A correlation in the Ising ferromagnet on the medial martini lattice

The infinite medial martini lattice has sites A to F in each cell (x,y). The bonds are A–B, A–C, A–E(1,−1), A–F(0,−1), B–C, B–D, B–E, C–D, C–F, D–E, D–F, E–F(−1,0) and their translates, where a bare letter means cell 0. Each site has a spin + or −, and δᵢⱼ is 1 for equal spins and 0 otherwise. The Boltzmann weight has a factor (3/2)^δᵢⱼ for each bond. Up to a shift of the energy's zero, that is H = −ΣJσᵢσⱼ with βJ = 0.203. Bound ⟨δᵢⱼ⟩ on sites B and D, averaged over the lattice's symmetries, in any periodic Gibbs state.

Bounds are rounded outwards (lower ones down, upper ones up), and the gaps between them come from the printed numbers.

Averaging over lattice symmetries and reversing all spins keeps a state Gibbs. In a Gibbs state any finite set of free sites has Boltzmann probabilities given its boundary (the Dobrushin–Lanford–Ruelle equations), but the boundary's distribution is unknown. So any quantity's average lies between its least and greatest conditional mean, and terms that average to zero by symmetry may be added to it first. The tables give these conditional means, with one boundary state for each distinct row of means, and in each ⟨X⟩ is the wanted average.

Let site 0 = B be free, with the boundary 1 = A, 2 = C, 3 = D, 4 = E. Take X = (δ₀₂ + δ₀₃)/2 and Y = δ₂₃. By symmetry ⟨X⟩ = ⟨Y⟩.
boundary | odds +:− | X | Y | X + (1/2)(X − Y)
++++ | 81:16 | 81/97 | 1 | 73/97
+++− | 9:4 | 9/13 | 1 | 0.538
++−+ | 9:4 | 1/2 | 0 | 0.750
+−−+ | 1:1 | 1/2 | 1 | 0.250
X is least at ++−+ and +−−+, so ⟨X⟩ ≥ 1/2. X + (1/2)(X − Y) is greatest at ++++, so ⟨X⟩ ≤ 73/97.

Let sites 0 = B and 1 = C be free, with the boundary 2 = A, 3 = D, 4 = E, 5 = F. Take X = δ₀₁ and Y = (δ₀₃ + δ₁₃)/2. By symmetry ⟨X⟩ = ⟨Y⟩.
boundary | odds ++:+−:−+:−− | X | Y | X + (7/15)(X − Y) | X + (4/11)(X − Y)
++++ | 729:144:144:64 | 0.7336 | 0.8076 | 0.699 | 0.7067
+++− | 81:36:16:16 | 97/149 | 107/149 | 0.620 | 0.627
++−− | 9:4:4:4 | 13/21 | 13/21 | 0.619 | 0.619
+−++ | 9:4:4:4 | 13/21 | 8/21 | 0.730 | 0.706
+−+− | 9:9:4:9 | 18/31 | 1/2 | 115/186 | 0.610
X + (7/15)(X − Y) is least at +−+−, so ⟨X⟩ ≥ 115/186. X + (4/11)(X − Y) is greatest at ++++, so ⟨X⟩ ≤ 0.7067.

Let sites 0 = A, 1 = B and 2 = C be free, with the boundary 3 = E(1,−1), 4 = F(0,−1), 5 = D, 6 = E, 7 = F. Take X = δ₁₂, Y = (δ₁₆ + δ₂₇)/2, V = (δ₅₆ + δ₅₇)/2 and W = (δ₀₁ + δ₀₂)/2. By symmetry ⟨Y⟩ = ⟨V⟩ and ⟨W⟩ = ⟨Y⟩.
boundary | X | Y | V | W | X + (11/42)(Y − V) − (13/45)(W − Y) | X + (2/21)(Y − V) + (2/21)(W − Y)
+++++ | 77/109 | 1081/1417 | 1 | 77/109 | 0.661 | 1553/2289
++++− | 0.63201 | 0.57077 | 1/2 | 0.65923 | 0.62499 | 0.647
+++−− | 13/21 | 124/273 | 0 | 13/21 | 0.690 | 0.678
++−++ | 13/21 | 149/273 | 0 | 13/21 | 0.741 | 0.678
++−+− | 259/428 | 493/856 | 1/2 | 493/856 | 0.625 | 0.612
++−−− | 71/107 | 9/13 | 1 | 117/214 | 0.625 | 0.620
+−+++ | 0.686 | 0.730 | 1 | 0.632 | 0.644 | 0.651
+−++− | 13/21 | 313/546 | 1/2 | 13/21 | 0.625 | 0.630
+−+−− | 13/21 | 1/2 | 0 | 13/21 | 0.716 | 0.678
X + (11/42)(Y − V) − (13/45)(W − Y) is least at ++++−, so ⟨X⟩ ≥ 0.6249. X + (2/21)(Y − V) + (2/21)(W − Y) is greatest at +++++, so ⟨X⟩ ≤ 1553/2289.

Using every such identity gives a linear program for the boundary states' probabilities. Each row below adds one set of free sites, which replaces any that it contains. Gaps are relative to |⟨δᵢⱼ⟩ − 1/2|, the distance from random states, which is 0.146 at the last row's midpoint.
region added | unknowns | ⟨δᵢⱼ⟩ ≥ | ⟨δᵢⱼ⟩ ≤ | gap | time
each single site | 12 | 0.500 | 0.752 | 173% | <0.01 s
B, C | 12 | 0.619 | 0.697 | 53% | <0.01 s
E(1,−1), A | 16 | 0.619 | 0.679 | 41% | 0.01 s
A, B | 32 | 0.629 | 0.663 | 23% | 0.03 s
B, C, D | 28 | 0.629 | 0.663 | 23% | 0.03 s
A, B, C | 22 | 0.633 | 0.663 | 21% | 0.01 s
A, B, C, D | 16 | 0.633 | 0.663 | 21% | 0.01 s
A, B, C, D, E | 20 | 0.640 | 0.653 | 8.9% | 0.02 s
A, B, C, D, E, F | 20 | 0.642 | 0.653 | 7.5% | 0.01 s
B(0,−1), C(0,−1), D(0,−1), F(0,−1), A, B, C | 42 | 0.6434 | 0.6478 | 3.0% | 0.05 s

In row 10, the range is [0.6417, 0.6561] from one region and its own symmetries alone, the same with identities between single sites and [0.6434, 0.6478] with those between pairs. With the weight (3/2)^(δᵢⱼ) changed to w^(δᵢⱼ), row 10 gives [0.5380, 0.5381] at w = 8/7, [0.5690, 0.5693] at w = 5/4, [0.7661, 0.8098] at w = 2 and [0.8899, 0.9636] at w = 3.